Gap of a valence-bond solid of spins 2 and 3/2

An infinite chain repeats the sites A, B, C, D, of spins 2, 3/2, 3/2, 2. H = Σhᵢ has P(7/2) on AB, P(2) + 3P(3) on BC, P(7/2) on CD and P(2) + 3P(3) + 9P(4) on DA, where P(J) projects two neighbours on total spin J. Bound the bulk gap Δ.

All bounds are rounded outwards (lower ones down, upper ones up). The percentage width comes from the printed bounds, as does the percentage after “at least”, which is rounded down.

The ground state Ω has n = 1, 2, 1, 3 spin-½ singlets on AB, BC, CD, DA, which caps J at 5/2, 1, 5/2, 1, and is unique by the AKLT argument. With x = Sᵢ·Sᵢ₊₁:
AB, CD: J = 1/2, 3/2, 5/2, 7/2 has x = −9/2, −3, −1/2, 3, so h = (2x + 9)(x + 3)(2x + 1)/630
BC: J = 0, 1, 2, 3 has x = −15/4, −11/4, −3/4, 9/4, so h = −(4x + 15)(4x + 11)(4x − 27)/2880
DA: J = 0, 1, 2, 3, 4 has x = −6, −5, −3, 0, 4, so h = (x + 6)(x + 5)(2x² − 8x + 63)/630

Upper bounds. The single mode ΣuᵢSᵢᶻΩ is orthogonal to Ω. Sᵢᶻ raises a bond's total spin J by at most 1, so the bond costs K|uᵢ − uᵢ₊₁|², with K the product of the top J's probability, the mean squared matrix element and the first penalty. Correlations are ⟨SᵢᶻSⱼᶻ⟩ = (Sᵢ+1)(Sⱼ+1)/3 times −n/(n+2) for each bond between.
bond | J: probability | squared element | K | −n/(n+2)
AB | 1/2: 1/4, 3/2: 2/5, 5/2: 7/20 | 5/2 → 7/2: 8/21 | 2/15 | −1/3
BC | 0: 3/8, 1: 5/8 | 1 → 2: 2/3 | 5/12 | −1/2
CD | 1/2: 1/4, 3/2: 2/5, 5/2: 7/20 | 5/2 → 7/2: 8/21 | 2/15 | −1/3
DA | 0: 2/5, 1: 3/5 | 1 → 2: 7/6 | 7/10 | −3/5
For uᵢ = (−1)ⁱ a cell has energy 83/15 and squared norm 1913/87, so Δ ≤ 2407/9565. Optimizing a plane wave that alters Ω's matrix-product tensors on 1, 2, 3 sites (17, 84, 272 parameters, 0.2 s) gives Δ ≤ 0.225, 0.1965, 0.1952 at a phase per cell of 0. On 2 sites, waves with Sᶻ = 0, 1, 2 give 0.1965, 0.1965, 0.543.

On three sites the penalized spins of the two bonds overlap by 6j symbols. The lowest sectors of h₁ + h₂ with several states in which both bonds can be penalized:
sites | total spin | bond spins | overlaps | least nonzero level
ABC | 2 | 7/2 × 2,3 | [[2√35/35,√7/35]] | 175E³ − 875E² + 1202E − 462 = 0, E = 0.6583
ABC | 3 | 7/2 × 2,3 | [[√21/7,√70/35]] | 35E³ − 175E² + 224E − 54 = 0, E = 0.3127
ABC | 4 | 7/2 × 2,3 | [[√35/7,√14/7]] | 7E² − 35E + 38 = 0, E = (35 − √161)/14
CDA | 3/2 | 7/2 × 2,3 | [[2√35/35,√7/35]] | 175E³ − 875E² + 1202E − 462 = 0, E = 0.6583
CDA | 5/2 | 7/2 × 2,3,4 | [[6√15/35,3√42/70,√10/70]] | 1225E⁴ − 17150E³ + 62854E² − 71445E + 15876 = 0, E = 0.2909
CDA | 7/2 | 7/2 × 2,3,4 | [[√30/7,√70/14,√6/14]] | 49E³ − 686E² + 2452E − 2295 = 0, E = 1.493
BCD has the same least levels as ABC.
DAB has the same least levels as CDA.
Over all sectors, listed or not, the nonzero levels are at least 0.3126 on ABC and BCD; 0.2908 on CDA and DAB. As H² ≥ Σ(hᵢ + hᵢ₊₁)² − Σhᵢ², and h² is at most its largest weight times h, H² ≥ γH holds with γ, set by DA, equal to 0.2908 + 0.2908 − 9, which is not positive.

Lower bounds. Let εₘ be the least nonzero level of m consecutive terms with open ends. Terms more than 1 apart commute, so their products are ≥ 0, and ‖h‖ ≤ 9. Squaring the block and adding its translates, as Knabe did, then gives Δ ≥ (mεₘ − 9)/(m − 1), which no length below makes positive. More flexibly, a semidefinite program makes Σᵢⱼhᵢhⱼ/(m − |i − j|) − γΣhᵢ/m + Y⊗1 − 1⊗Y ≥ 0 on the block, where Y acts on the excited states of m − 1 terms, within each total spin. Over all translates Y cancels and only distant products are missing, so H² ≥ γH and Δ ≥ γ.
m | largest matrix | εₘ ≥ | its total spin and sites | unknowns in Y | γ | seconds
2 | 4 | 0.2908 | 5/2, CDA | 7 | fails (≈ −0.44) | 0.04
3 | 13 | 0.2569 | 3, CDAB | 94 | 0.103 | 0.2
4 | 52 | 0.2365 | 5/2, BCDAB | 1225 | 0.1890 | 1
5 | 216 | 0.2290 | 7/2, ABCDAB | – | not run | 0.3

What mattered at m = 4. Each version of that inequality is limited by a worst block state (uncertified), whose products at distance 0, 1, … add up to about the best γ, in units of its energy. With Y = 0 it has 17, 33, 33, 17% of its energy on successive terms (averaged over degenerate states), whereas Y forces equal shares, on average over where the block starts.
version | % of its energy in the leading parts of h | products by distance | γ
Y = 0 | DA(2): 36, AB(7/2): 26, CD(7/2): 26, BC(2): 11, the rest: 1 | 1.0272, −1.1220, 0.1174, 0.0011 | 0.0237
no products beyond distance 1 | AB(7/2): 26, CD(7/2): 26, DA(2): 25, BC(2): 21, the rest: 2 | 1.040, −1.099 | none
full | AB(7/2): 26, CD(7/2): 26, DA(2): 26, BC(2): 21, the rest: 1 | 1.020, −0.948, 0.115, 0.002 | 0.1890

So 0.1890 ≤ Δ ≤ 0.1952, a width of 3.2% of the upper bound. The bound from the best explicit u above is too high by at least 28%.